Free energy of the Ising ferromagnet on the square lattice with two types of bond

The infinite square lattice has sites A and B in each cell (x,y). With a bare letter meaning cell 0, the bonds of type 1 are the translates of A–A(0,1), A–B and A–B(−1,0); those of type 2 are the translates of B–B(0,1). Each site has a spin + or −, and δᵢⱼ is 1 for equal spins and 0 otherwise. The Boltzmann weight has a factor (5/2)^δᵢⱼ for each bond of type 1 and 2^δᵢⱼ for each bond of type 2. Up to a shift of the energy's zero, that is H = −ΣJσᵢσⱼ with βJ₁ = 0.458 and βJ₂ = 0.347. Z sums these weights on a box of N sites with free boundaries. Bound p = lim (ln Z)/N, which is −βf per site.

Bounds are rounded outwards (lower ones down, upper ones up). Gaps and percentages come from the printed numbers, unless stated otherwise.

Give the states +, − independent probabilities (25/26, 1/26) on A; (17/18, 1/18) on B. By Gibbs–Bogoliubov, p is at least any state's entropy plus its mean log weight, here 0.1888 + 1.3733 ln(5/2) + 0.4475 ln 2, so p ≥ 1.7573.

Order the sites by y, then x, then letter, and write the weight as a product of one factor W per site, which depends on that site and on a few earlier ones, its shield. Summing over the last site turns its W into a number R(shield), and so on backwards, so each site multiplies Z by between min R and max R. Moving a positive factor from some sites in one W to their translates in another leaves p unchanged, and can make R more even. Each site is numbered 0, and its shield 1, 2, … is the first k of its list.
A: B(−1,0), A(0,−1), B(0,−1), A(1,−1), A(−1,0), B(1,−1), A(2,−1), B(−2,0), A(−2,0), B(2,−1), A(3,−1), B(−3,0)
B: A, B(0,−1), A(1,−1), B(1,−1), A(2,−1), B(−1,0), B(2,−1), A(−1,0), A(3,−1), B(−2,0), B(3,−1), A(−2,0)
Shield states are listed up to reversing all spins.

With nothing moved, only the sites that interact with site 0 matter.
A: W = (5/2)^(δ₀₁ + δ₀₂), so R(++) = 25/4 + 1 = 29/4, R(+−) = 2×5/2 = 5.
B: W = (5/2)^δ₀₁ · 2^δ₀₂, so R(++) = 5 + 1 = 6, R(+−) = 5/2 + 2 = 9/2.
Hence 5 × 9/2 ≤ e^(2p) ≤ 29/4 × 6, and 1.556 ≤ p ≤ 1.887.

At k = 3, move factors from 1,2 of A to 0,3 of B; 2,3 of A to 1,0 of B; 1,2 of B to 0,3 of A and 2,3 of B to 1,0 of A.
A: W = (5/2)^(δ₀₁ + δ₀₂) · (2/3)^δ₁₂ · (9/10)^(−δ₀₁ + δ₂₃) · (11/8)^δ₀₃, so R(+++) = 275/48 + 3/5 = 1519/240, R(++−) = 125/27 + 11/12 = 599/108, R(+−+) = 275/72 + 5/2 = 455/72, R(+−−) = 5/2 + 99/32 = 179/32.
B: W = (5/2)^δ₀₁ · 2^δ₀₂ · (3/2)^δ₀₃ · (10/9)^(δ₀₁ − δ₂₃) · (8/11)^δ₁₂, so R(+++) = 60/11 + 36/55 = 336/55, R(++−) = 400/99 + 12/11 = 508/99, R(+−+) = 25/6 + 2 = 37/6, R(+−−) = 5/2 + 27/10 = 26/5.
Hence 599/108 × 508/99 ≤ e^(2p) ≤ 1519/240 × 37/6, and 1.674 ≤ p ≤ 1.833.

At k = 4, move factors from 1,2 of A to 0,3 of B; 1,3 of A to 0,4 of B; 2,3 of A to 1,0 of B; 1,2 of B to 0,3 of A; 1,3 of B to 0,4 of A and 2,3 of B to 1,0 of A.
A: W = (5/2)^(δ₀₁ + δ₀₂) · (2/3)^δ₁₂ · (13/14)^δ₁₃ · (6/7)^(−δ₀₄ + δ₂₃) · (11/8)^δ₀₃ · (9/8)^δ₀₁, so R(++++) = 5.985 + 0.531 = 6.516, R(+++−) = 5.130 + 0.619 = 5.749, R(++−+) = 6.385, R(++−−) = 5.757, R(+−++) = 6.511, R(+−+−) = 6.299, R(+−−+) = 5.759, R(+−−−) = 5.848.
B: W = (5/2)^δ₀₁ · 2^δ₀₂ · (3/2)^δ₀₃ · (14/13)^δ₀₄ · (7/6)^(δ₀₁ − δ₁₃) · (8/11)^δ₁₂ · (8/9)^δ₂₃, so R(++++) = 5.2214 + 0.5541 ≈ 5.776, R(+++−) = 5.445, R(++−+) = 5.660, R(++−−) = 4.242 + 1.175 = 5.417, R(+−++) = 5.753, R(+−+−) = 5.596, R(+−−+) = 5.459, R(+−−−) = 5.464.
Hence, rounding outwards, 5.748 × 5.417 ≤ e^(2p) ≤ 6.516 × 5.776, and 1.719 ≤ p ≤ 1.814.

Next, arbitrary moved factors are optimized for each side separately, the lower one by a local search, which tries breaking the symmetry only up to k = 10. The upper bound is then the Markov entropy decomposition, which replaces the entropy per site by that of a site given its shield. Gaps are relative to Δ = p − 1.5537, the gain over uniformly random states, which is 0.225 at the midpoint of the best bounds.
k | shield states | p ≥ | p ≤ | gap/Δ | time
2 | 4 | 1.767 | 1.887 | 53% | 0.1 s
3 | 8 | 1.771 | 1.829 | 26% | 0.1 s
4 | 16 | 1.772 | 1.805 | 15% | 0.2 s
5 | 32 | 1.773 | 1.798 | 11% | 0.2 s
6 | 64 | 1.773 | 1.794 | 9.3% | 0.2 s
8 | 256 | 1.774 | 1.788 | 6.2% | 0.4 s
10 | 1,024 | 1.7748 | 1.7845 | 4.3% | 3 s
12 | 4,096 | 1.7748 | 1.7824 | 3.4% | 15 s

Adding B(0,−1) for A and A(1,−1) for B at k = 3 divides the gap by 2.1, while adding B(1,−1) for A and B(−1,0) for B at k = 6 removes 16% of it. The Bethe approximation, 1.7706, lies 1.9% of Δ below the best lower bound. At k = 8, the upper bound is 1.887 with nothing moved, no better with one-site factors, 1.789 with pairs, no better with triples and 1.788 with four-site factors, as with all factors. Leaving one site that doesn't interact with site 0 out of a k = 8 shield raises the unrounded upper bound by these shares of Δ: for A, B(0,−1) 11%, A(1,−1) 5.0%, A(−1,0) 2.2%, B(1,−1) 1.6%, A(2,−1) 0.71%, B(−2,0) 0.42%; for B, A(1,−1) 15%, B(1,−1) 3.5%, A(2,−1) 2.1%, B(−1,0) 1.1%, B(2,−1) 0.43%, A(−1,0) 0.44%.

The local distribution that attains the k = 12 upper bound has, uncertified, ⟨δᵢⱼ⟩ = 0.843 on type 1 and ⟨δᵢⱼ⟩ = 0.816 on type 2, against 0.916 and 0.895 in the product state. With the weight 2^(δᵢⱼ) changed to w^(δᵢⱼ), w = 3/2 gives p ≤ 1.6714 and w = 8/3 gives p ≤ 1.9054. As p is convex in ln w, with slope (1/2)⟨δᵢⱼ⟩ on type 2, chords to p ≥ 1.7748 prove 0.71 ≤ ⟨δᵢⱼ⟩ ≤ 0.91, averaged over bonds of type 2.